Delsarte–Yudin bounds for 63 axes on ℝP² with the flat-topped repulsion exp(−(r/0.5)⁸)

N = 63 undirected axes in ℝ³ act as classical particles. Two at an angle θ have the distance r = sin θ. The energy E sums exp(−(r/0.5)⁸) over all 1953 pairs, and E₀ is its minimum. Particles may coincide.

Bounds are rounded outwards (lower ones down, upper ones up). Gaps and the slack on the trial come from the printed bounds, and shares of the slack are rounded so that they add up.

Write exp(−(r/0.5)⁸) as f(t), with t = cos²θ. The zonal polynomials of ℝP² are P₁ = (3t − 1)/2, P₂ = (35t² − 30t + 3)/8, P₃ = (231t³ − 315t² + 105t − 5)/16, P₄ = (6435t⁴ − 12012t³ + 6930t² − 1260t + 35)/128, P₅ = (46189t⁵ − 109395t⁴ + 90090t³ − 30030t² + 3465t − 63)/256, … By the addition theorem, each structure factor S_k = 1 + (2/63) Σ_pairs P_k(t) is a sum of squares. For h = Σ c_k P_k,
E = 1984.5 c₀ − 31.5 h(1) + Σ_pairs (f − h) + 31.5 Σ_(k≥1) c_k S_k,
so E₀ ≥ 1984.5 c₀ − 31.5 h(1) if h ≤ f and c₁, c₂, … ≥ 0. Numerically f = 0.121 + 0.492 P₁ + 0.511 P₂ + 0.214 P₃ − 0.121 P₄ − 0.245 P₅ − 0.133 P₆ + … The negative P₄ term rules out h = f.

Linear programs find h, and interval arithmetic proves h ≤ f. The dual optimum (uncertified) gives a particle w partners at each contact point t, and its first negative S_k shows the least degree worth trying next. Up to degree 1 nothing beats h = 0 noticeably.
degree | t (w) with w ≥ 0.01 | f(t) | lower bound | next S_k ≤ −0.002 (k ≤ 30) | seconds
2 | 0 (27.5), 0.58 (34.5) | <10⁻¹², 0.0003 | 0.3 | S₃ = −18 | 0.05
3 | 0.1 (38.2), 0.655 (22), 1 (1.8) | <10⁻¹², 0.027, 1 | 74.3 | S₄ = −8.5 | 0.05
4 | 0 (12.5), 0.169 (26.7), 0.638 (20.1), 1 (2.6) | <10⁻¹², <10⁻¹², 0.012, 1 | 91.02 | S₇ = −8.3 | 0.06
7 | 0.032 (19.8), 0.205 (19.7), 0.638 (19.8), 1 (2.7) | <10⁻¹², <10⁻¹², 0.012, 1 | 92.09 | S₈ = −4.3 | 0.07
9 | 0 (7.1), 0.089 (21.8), 0.263 (10.7), 0.636 (19.7), 1 (2.7) | <10⁻¹², <10⁻¹², <10⁻¹², 0.011, 1 | 92.84 | S₁₁ = −0.92 | 0.07
12 | 0.002 (7.7), 0.092 (21.5), 0.266 (10.4), 0.636 (19.6), 1 (2.7) | <10⁻¹², <10⁻¹², <10⁻¹², 0.011, 1 | 92.86 | S₂₆ = −0.90 | 0.09
26 | 0 (4), …, 0.223 (0.15), 0.266 (10.3), 0.636 (19.6), 1 (2.7) | <10⁻¹², …, <10⁻¹², <10⁻¹², 0.011, 1 | 92.86 | – | 0.1

The best of 300 descents puts the particles on 16 sites, to within r = 0.02: 1 site holding 5, 13 sites holding 4 and 2 sites holding 3. Between sites t runs from 0.027 to 0.638. Its S_k start 0.030, 0.040, 0.034, 0.064, 15, 2.3. Its verified energy gives 92.86 ≤ E₀ ≤ 97.97. Relative to the upper bound, the gap is 100% at degree 2, 24% at 3, 7.1% at 4, 6.0% at 7, 5.2% at 9, 5.2% at 12 and 5.2% at 26.

A short certificate is exactly
h = 0.06226 + 0.2746 P₁ + 0.343 P₂ + 0.2372 P₃ + 0.0773 P₄ + 0.0055 P₇,
with h ≤ f proved on 17 subintervals. It has h(1) = 0.99986 against f(1) = 1, so E₀ ≥ 92.05. Its slack on the trial is 5.92. From unrounded values, the S_k supply 18.7% of that, including S₁ (4.4%), S₂ (7.3%), S₃ (4.2%) and S₄ (2.6%). The table shares out the rest, assigning the trial's pairs to the nearest local minimum of f − h.
t | P₁, P₂, P₃, P₄, P₇ | f | h | pairs | share of slack
0.032 | −0.452, 0.259, −0.122, 0.011, 0.182 | <10⁻¹² | −3×10⁻⁷ | 891 | 3.9%
0.204 | −0.194, −0.208, 0.33, −0.191, −0.193 | <10⁻¹² | −0.00001 | 265 | 0.7%
0.638 | 0.457, −0.237, −0.39, −0.01, −0.176 | 0.01232 | 0.01230 | 703 | 76.5%
1 | 1, 1, 1, 1, 1 | 1.00000 | 0.99986 | 94 | 0.2%

The same h gives E₀ ≥ 0.03113N² − 0.49993N for every N.
N | lower | trial's sites × occupancy | upper
61 | 85.33 | 1×5 + 12×4 + 2×3 + 1×2 | 92.59
62 | 88.66 | 2×5 + 10×4 + 4×3 | 95.80
63 | 92.05 | 1×5 + 13×4 + 2×3 | 97.97
64 | 95.51 | 3×5 + 10×4 + 3×3 | 102.93
65 | 99.02 | 4×5 + 9×4 + 3×3 | 107.08

Must particles come close? If all pairs have r ≥ r₀, h ≤ f is only needed there, and degree 30 gives E ≥ 93.12 for r₀ = 0.02, E ≥ 96.06 for r₀ = 0.05 and E ≥ 109.4 for r₀ = 0.1. The last exceeds the upper bound, so every ground state has a pair with r < 0.1.